Proving the ground-state spin of a seven-site cluster with 14 bonds as the repulsion varies

The seven sites have one orbital each, and the 14 bonds are 1–2–…–7, 1–3, 1–4, 1–5, 1–6, 1–7, 2–5, 3–5 and 3–7. The Hamiltonian is H = −t Σ hᵢⱼ + Σ εᵢnᵢ + U Σ nᵢ↑nᵢ↓, where hᵢⱼ = Σσ (c†ᵢσ cⱼσ + h.c.) hops along a bond. Here t = 1, so energies are in units of t. The site energy εᵢ is −3 on site 1, and 0 elsewhere.

E(S) is the finite model's lowest energy with five electrons and total spin S. Which spin is lowest at each point of 6 ≤ U ≤ 16?

Lower bounds are rounded down, intervals where the spin is proved are rounded inwards, and those that contain a crossing outwards. Percentages come from the printed intervals.

The one-electron levels are −5.355, −1, −0.421, 0 (twice), 1.775 and 2, so five free electrons leave an open shell, with one in the orbital at −0.421. Values on a grid prove nothing in between, but each E is a minimum of functions linear in U, and so is concave. It therefore lies above the chord through any two lower bounds, between their points, and below the straight line ⟨H(U)⟩ of any one trial state, whose slope is that state's number of doubly occupied sites. The lower bounds below come from verified Cholesky factorizations (the numbers of multiplets are 490 for S = 1/2 and 224 for S = 3/2; 0.5 s in all), and the lines from the lowest state at each point, rounded upwards.

U | E(1/2) ≥ | line above E(1/2) | E(3/2) ≥ | line above E(3/2) | other spins ≥
6 | −9.6432 | −11.2264 + 0.2639U | −9.4886 | −10.7319 + 0.2073U | −6.7754
9 | −9.0225 | −10.474 + 0.1613U | −8.9961 | −10.1576 + 0.1291U | −6.7754
10 | −8.8725 | −10.2664 + 0.1395U | −8.8760 | −9.9945 + 0.1119U | −6.7754
12 | −8.6285 | −9.9078 + 0.1067U | −8.6799 | −9.7099 + 0.0859U | −6.7754
16 | −8.2891 | −9.3677 + 0.0675U | −8.4061 | −9.2767 + 0.0545U | −6.7754

The lines above E(3/2) from U = 12 and 16 meet at U ≈ 13.796, at a height of −8.5248. The nearest rival chord, under E(1/2), is at −8.4761 there and clears both ends too, so S = 3/2 on that whole interval. Between U = 9 and 10, the chord under E(3/2) minus the line −10.474 + 0.1613U above E(1/2) goes from 0.0262 to −0.0150, which gives S = 1/2 from 9 up to 9.635. Between U = 10 and 9, the chord under E(1/2) minus the line −9.9945 + 0.1119U above E(3/2) goes from 0.0030 to −0.0351, which gives S = 3/2 from 10 down to 9.93. The points were chosen one at a time, each near the middle of a long stretch that was still open. Using every interval's chords and the lines from its two ends, they decide this much:

point added | proved | share of the range left open
6 and 16 | S = 1/2 on (6, 6.99); S = 3/2 on (14.58, 16) | 76%
12 | S = 1/2 on (6, 7.19); S = 3/2 on (11.4, 16) | 42%
10 | S = 1/2 on (6, 7.39); S = 3/2 on (9.97, 16) | 26%
9 | S = 1/2 on (6, 9.76); S = 3/2 on (9.93, 16) | 1.7%

The doublet and the quartet cross somewhere in 9.76 ≤ U ≤ 9.93. At U = 10 their lines' slopes are 0.1395 and 0.1119, so raising U favours the quartet.